A moment hierarchy for spins 1 on a polyhedron of 28 triangles and 2 quadrilaterals

All 18 sites have spin s = 1. H = Σ J Sᵢ·Sⱼ over 46 bonds:
J = 1 on the path 1–2–…–18, 1–3, 1–4, 1–10, 1–11, 2–6, 2–11, 2–12, 3–5, 3–6, 4–9, 4–10, 5–8, 5–9, 6–8, 7–12, 7–13, 7–17, 8–17, 8–18, 9–18, 10–15, 11–14, 11–15, 12–14, 13–16, 13–17, 14–16, 15–18, 16–18
It has 3.9×10⁸ states and 8 site symmetries. Enclose its ground-state energy E₀.

Bounds are rounded outwards (lower ones down, upper ones up). Gaps and percentages come from the printed bounds.

Luttinger–Tisza. As a matrix, J + diag(μ) ⪰ 0 for μ = 2.71 on {1,5,14,17}, 2.74 on {2,6,7,9,10,12,15,18}, 1.74 on {3,4,13,16} and 2.25 on {8,11}. Then H + ½Σ μSᵢ² is a sum of squares, and E₀ ≥ −½Σ μ s(s+1) = −½(4×2.71×2 + 8×2.74×2 + 4×1.74×2 + 2×2.25×2) ≥ −44.220. With s² instead, unentangled states have ⟨H⟩ ≥ −22.110.

Or split H into solvable pieces and their symmetry images, and add up the minima. S(A) sums the spins on the sites A:
  0.5 S(2,7)·S(6,12) ≥ −0.5×2×(2 + 1) = −3; likewise S(9,15)·S(10,18)
  0.25 S(1,2,3)² ≥ 0 [8 images]
  0.25 S(1,2,11)² ≥ 0 [8 images]
  0.25 S(1,3,4)² ≥ 0; likewise S(3,4,5)², S(13,14,16)² and S(13,16,17)²
  0.25 S(2,3,6)² ≥ 0; likewise S(4,9,10)², S(7,12,13)² and S(15,16,18)²
  0.25 S(2,11,12)² ≥ 0; likewise S(6,7,8)², S(8,9,18)² and S(10,11,15)²
Pairs in several pieces get their full J: 2×0.5 = 1 on 1–2, 1–3, 1–11, 2–3, 2–6, 2–11, 2–12, 3–4 (and pairs equivalent by symmetry). Subtract the squares' s(s+1) terms, 21×2 = 42. So E₀ ≥ −2×3 − 42 = −48. Luttinger–Tisza's optimum would make 0.5 S(2,7)·S(6,12) ≈ −3.38, below its minimum.

Singlets on 1–11, 2–12, 3–5, 4–9, 6–8, 7–13, 10–15, 14–16, 17–18 give E₀ ≤ −9×2 = −18.

Matrix-product states of spin 0 keeping 10, 30, 100 and 300 multiplets (20 s) certify E₀ ≤ −27.476, −28.734, −29.150 and −29.285. From below, minimize ⟨H⟩ over moments that obey ⟨O†O⟩ ≥ 0 for O in a growing span of operators, and two commutator conditions that any ground state meets. Quadratics are Sᵢ·Sⱼ, Sᵢ×Sⱼ and the symmetric traceless tensors SᵢᵃSⱼᵇ (also with i = j). Gaps are relative to the best trial energy, −29.285:
  the identity and the 18 spins, which is Luttinger–Tisza with the best μ (29 moments, <0.1 s): E₀ ≥ −44.147, gap 51%
  + quadratics on the 46 bonds (527 moments, 0.4 s): E₀ ≥ −31.690, gap 8.2%
  + quadratics on 110 pairs within distance 2 (1507 moments, 4 s): E₀ ≥ −31.206, gap 6.6%
  + quadratics on all 153 pairs (1632 moments, 6 s): E₀ ≥ −31.032, gap 6.0%
  + ⟨[H, Sᵢ·Sⱼ×Sₖ]⟩ = 0 (1632 moments, 7 s): E₀ ≥ −30.983, gap 5.8%
  + ⟨[O†, [H, O]]⟩ ≥ 0 (1632 moments, 28 s): E₀ ≥ −30.789, gap 5.1%
So −1.7105 ≤ E₀/18 ≤ −1.6269. Entanglement gains at least −22.11 + 29.285 = 7.175, and the enclosure's width, 1.504, is 21% of that.

The quadratics gain 13.115 in reaching −31.032. That bound falls to −32.603 (12% of the gain lost) without Sᵢ·Sⱼ, falls to −37.836 (52% of the gain lost) without Sᵢ×Sⱼ and falls to −31.035 (under 1% of the gain lost) without the tensors.

Uncertified mean ⟨Sᵢ·Sⱼ⟩ in the last relaxation (trial state in brackets), for 56 of the 153 pairs:
  distance 1: −0.603 (−0.559) on 8 pairs like 1–2, −0.688 (−0.691) on 8 pairs like 1–3, −0.938 (−0.939) on 4 pairs like 1–11, −0.528 (−0.513) on 8 pairs like 2–3, −0.996 (−0.952) on 4 pairs like 2–6, −0.362 (−0.323) on 8 pairs like 2–11, −1.150 (−1.130) on 4 pairs like 2–12
  distance 2: 0.212 (0.134) on 2 pairs like 1–5
  distance 3: −0.393 (−0.375) on 8 pairs like 1–7
  distance 4: 0.734 (0.686) on 2 pairs like 1–17
The pieces' gap of 64% arises as the trial state's unrounded correlations give 0.5 S(2,7)·S(6,12) ≈ −2.08 against −3, 0.25 S(1,2,3)² ≈ 0.62 against 0, 0.25 S(1,2,11)² ≈ 0.59 against 0, 0.25 S(1,3,4)² ≈ 0.68 against 0, 0.25 S(2,3,6)² ≈ 0.51 against 0 and 0.25 S(2,11,12)² ≈ 0.61 against 0.

With ⟨H⟩ at most the trial energy, quadratics and commutators certify that in any ground state ⟨Sᵢ·Sⱼ⟩, averaged over the 8 pairs like 2–11, is in [−0.835, 0.064], which leaves its sign open. Likewise S(S+1) ≤ 7.4, so the total spin is at most 2.